Ising model on the stacked triangular lattice, with J₁, J₂, J₃ and Y

The infinite stacked triangular lattice consists of the integer points (x, y, z), with metric R² = x² + xy + y² + 2z². Each site has a spin σ = ±1, and H = Σ J σᵢσⱼ + Σ Y σᵢσⱼσₖσₗ, counting each pair once, with couplings labelled by symmetry class. Y acts on every image of the tetrahedron (0,0,0), (1,0,0), (0,1,0), (0,0,1) (12 per site).

class | R² | example | pairs per site
1 | 1 | (0,0,0) to (1,0,0) | 3
2 | 2 | (0,0,0) to (0,0,1) | 1
3 | 3 | (0,0,0) to (1,0,1), Δz = ±1 | 6

Bound the ground-state energy per site, E₀, for (J₁, J₂, J₃, Y) = (4, 2, 1, −1), (4, 1, 1, 1), (4, 1, −1, −1) and (−5, 1, −1, 1).

With spatial averages C = ⟨σᵢσⱼ⟩ and U = ⟨σᵢσⱼσₖσₗ⟩, the energy per site is E = 3J₁C₁ + J₂C₂ + 6J₃C₃ + 12YU. An inequality that holds in every state of a small cluster can be averaged over all the cluster's symmetry images. That makes it a linear constraint on these moments in any configuration, periodic or not. Below, a, b, c, … are the values on a cluster's sites, in order, and brackets give the classes of their pairs. Each step adds a constraint that the last optimum violates, and minimizes E again. The steps were picked from a wider search, with the final certificate known.

For (4, 2, 1, −1), E = 12C₁ + 2C₂ + 6C₃ − 12U. Term by term, E ≥ −32 at the moments (C₁, C₂, C₃, U) = (−1, −1, −1, 1).
On the equilateral triangle a (0,0,0), b (1,0,0), c (0,1,0) [all pairs in class 1], ⟨(a+b+c)²⟩ = 3 + 6C₁ ≥ 1, as the sum is odd, so L₁ = 1 + 3C₁ ≥ 0. It was −2 at the last optimum; now linear programming gives E ≥ −24 at (−1/3, −1, −1, 1).
On the triangle a (0,0,0), b (0,1,0), c (1,0,1) [ab in class 1; ac, bc in 3], (a+b+c)² ≥ 1 gives L₂ = 1 + C₁ + 2C₃ ≥ 0. It was −4/3; now E ≥ −20 at (−1/3, −1, −1/3, 1).
On (0,0,0), (1,0,0), (0,0,1) [ab in 1; ac in 2; bc in 3], (a+b+c)² ≥ 1 gives L₃ = 1 + C₁ + C₂ + C₃ ≥ 0. It was −2/3; now E ≥ −56/3 at (−1/3, −1/3, −1/3, 1).
On a (0,0,0), b (1,0,0), c (0,1,0), d (0,0,1), e (1,0,1) [ab, ac, bc, de in 1; ad, be in 2; ae, bd, cd, ce in 3], ⟨(a+b+c+d+e)²⟩ = 5 + 8C₁ + 4C₂ + 8C₃ ≥ 1, so L₄ = 1 + 2C₁ + C₂ + 2C₃ ≥ 0. It was −2/3; now E ≥ −52/3 at (−1/3, 1/3, −1/3, 1).
On the tetrahedron a (0,0,0), b (1,0,0), c (0,1,0), d (0,0,1) [ab, ac, bc in 1; ad in 2; bd, cd in 3; abcd in U], ⟨(1−a)(1−b)(1−c)(1+d) + (1+a)(1+b)(1+c)(1−d)⟩ = 2 + 6C₁ − 2C₂ − 4C₃ − 2U, so L₅ = 1 + 3C₁ − C₂ − 2C₃ − U ≥ 0. It was −2/3; now E ≥ −82/5 at (−1/5, 1/5, −2/5, 1).
On the sites of L₅, ⟨(1−a)(1+b)(1+c)(1+d) + (1+a)(1−b)(1−c)(1−d)⟩ = 2 − 2C₁ − 2C₂ + 4C₃ − 2U, so L₆ = 1 − C₁ − C₂ + 2C₃ − U ≥ 0. It was −4/5; now E ≥ −16 at (−1/5, −1/5, −1/5, 1).
On a (0,0,0), b (1,0,0), c (0,1,0), d (0,0,1), e (1,0,1), add these lines, whose means follow the arrows:
  de → C₁
  −(abcd + abce) → −2U
Over 2⁵ states the least sum is −1, so L₇ = 1 + C₁ − 2U ≥ 0. It was −6/5; now E ≥ −28/3 at (−1/3, 1/3, −1/3, 1/3).
The certificate is E + 28/3 = (7/12)L₁ + (5/2)L₄ + (1/2)L₆ + (23/4)L₇, in which no term is negative. From above, a search of periodic cells suggests σ = −1 only where 2x − 2y + 3z ≡ 0, 1, 3 mod 6 (6-site cell). Per cell 12 of 18, 2 of 6 and 24 of 36 pairs are antiparallel, which matches the optimum, so E₀ = −28/3.
Relative to the ordering energy (a uniformly random configuration’s energy minus this one’s), 28/3, the gap went 243%, 157%, 114%, 100%, 86%, 76%, 71%, 0, and dropping one constraint reopens it to 14% (L₄) or 71% (L₇). Dropping just L₁ or L₆ costs nothing. For general couplings the multipliers are (12J₁ − 7J₂ − 3J₃ + 24Y)/12 on L₁, (J₂ + 3J₃)/2 on L₄, (3J₃ − J₂)/2 on L₆ and (J₂ − 3J₃ − 24Y)/4 on L₇. Varying J₂ alone, the proof holds for −3 ≤ J₂ ≤ 3. Above 3 the structure is beaten by σ = −1 only where y + z ≡ 0 mod 2 (2-site cell), with moments (−1/3, −1, 1/3, 1/3).

For (4, 1, 1, 1), E = 12C₁ + C₂ + 6C₃ + 12U. With L₁ to L₇, E ≥ −53/3 at (−1/3, 1/3, −1/3, −1).
On the sites of L₅, ⟨(1−a)(1−b)(1−c)(1−d) + (1+a)(1+b)(1+c)(1+d)⟩ = 2 + 6C₁ + 2C₂ + 4C₃ + 2U, so L₈ = 1 + 3C₁ + C₂ + 2C₃ + U ≥ 0. It was −4/3; now E ≥ −15 at (−1/3, 1, 0, −1).
On the sites of L₃, (a+b−c)² ≥ 1 gives L₉ = 1 + C₁ − C₂ − C₃ ≥ 0. It was −1/3; now E ≥ −73/5 at (−1/5, 1, −1/5, −1).
On the tetrahedron a (0,0,0), b (1,0,0), c (0,1,0), d (0,0,1), add:
  −bc → −C₁
  −ad → −C₂
  abcd → U
Over 2⁴ states the least sum is −1, so L₁₀ = 1 − C₁ − C₂ + U ≥ 0. It was −4/5; now E ≥ −41/3 at (−1/3, 1/3, 1/3, −1).
On the sites of L₇, add:
  de → C₁
  abcd + abce → 2U
Over 2⁵ states the least sum is −1, so L₁₁ = 1 + C₁ + 2U ≥ 0. It was −4/3; now E ≥ −9 at (−1/3, 1, −1/3, −1/3).
The certificate is E + 9 = (1/2)L₆ + (5/2)L₈ + 5L₁₁ + (1 − C₂). Take σ = −1 only where y ≡ 0 mod 2 (2-site cell). Per cell 4 of 6, 0 of 2 and 8 of 12 pairs are antiparallel, which matches the optimum, so E₀ = −9.
Relative to the ordering energy, 9, the gap went 96%, 67%, 62%, 52%, 0, and dropping one constraint reopens it to 7.4% (L₈) or 52% (L₁₁). Dropping just L₆ costs nothing. The simpler choice of σ = +1 everywhere has moments (1, 1, 1, 1), so the certificate's nonzero terms are L₈ = 8 and L₁₁ = 4, and it lies (5/2)·8 + 5·4 = 40 above the lower bound.

For (4, 1, −1, −1), E = 12C₁ + C₂ − 6C₃ − 12U. With L₁ to L₁₁, E ≥ −59/5 at (1/5, −1, 1, 3/5).
On the sites of L₂, (a+b−c)² ≥ 1 gives L₁₂ = 1 + C₁ − 2C₃ ≥ 0. It was −4/5; now E ≥ −11 at (−1/3, −1, 1/3, 1/3).
The certificate is E + 11 = L₁ + 6L₇ + 3L₁₂ + (1 + C₂). Take σ = −1 only where y + z ≡ 0 mod 2 (2-site cell). Per cell 4 of 6, 2 of 2 and 4 of 12 pairs are antiparallel, which matches the optimum, so E₀ = −11.
Relative to the ordering energy, 11, the gap went 7.3%, 0, and dropping one constraint reopens it to 51% (L₇) or 7.3% (L₁₂). Dropping just L₁ costs nothing. For general couplings the multipliers are J₁ + J₃ + 2Y on L₁, −6Y on L₇, −3J₃ on L₁₂ and J₂ on (1 + C₂). Varying J₃ alone, the proof holds for −2 ≤ J₃ ≤ 0.

For (−5, 1, −1, 1), E = −15C₁ + C₂ − 6C₃ + 12U. With L₁ to L₁₂, E ≥ −34 at (1, −1, 1, −1).
On the sites of L₃, (a−b+c)² ≥ 1 gives L₁₃ = 1 − C₁ + C₂ − C₃ ≥ 0. It was −2; now E ≥ −22 at (1, −1, −1, −1).
The certificate is E + 22 = 5L₁₀ + 6L₁₃ + 4(1 − C₁) + 7(1 + U). Take σ = −1 only where z ≡ 0 mod 2 (2-site cell). Per cell 0 of 6, 2 of 2 and 12 of 12 pairs are antiparallel, which matches the optimum, so E₀ = −22.
Relative to the ordering energy, 22, the gap went 55%, 0, and dropping one constraint reopens it to 45% (L₁₀) or 55% (L₁₃). As C₂ = −1 − L₁₀ + (1 − C₁) + (1 + U), and C₂ ≥ −1 always, any configuration within ε of E₀ has −1 ≤ C₂ ≤ −1 + (1/4)ε.

The searches whose results were kept took 1 s.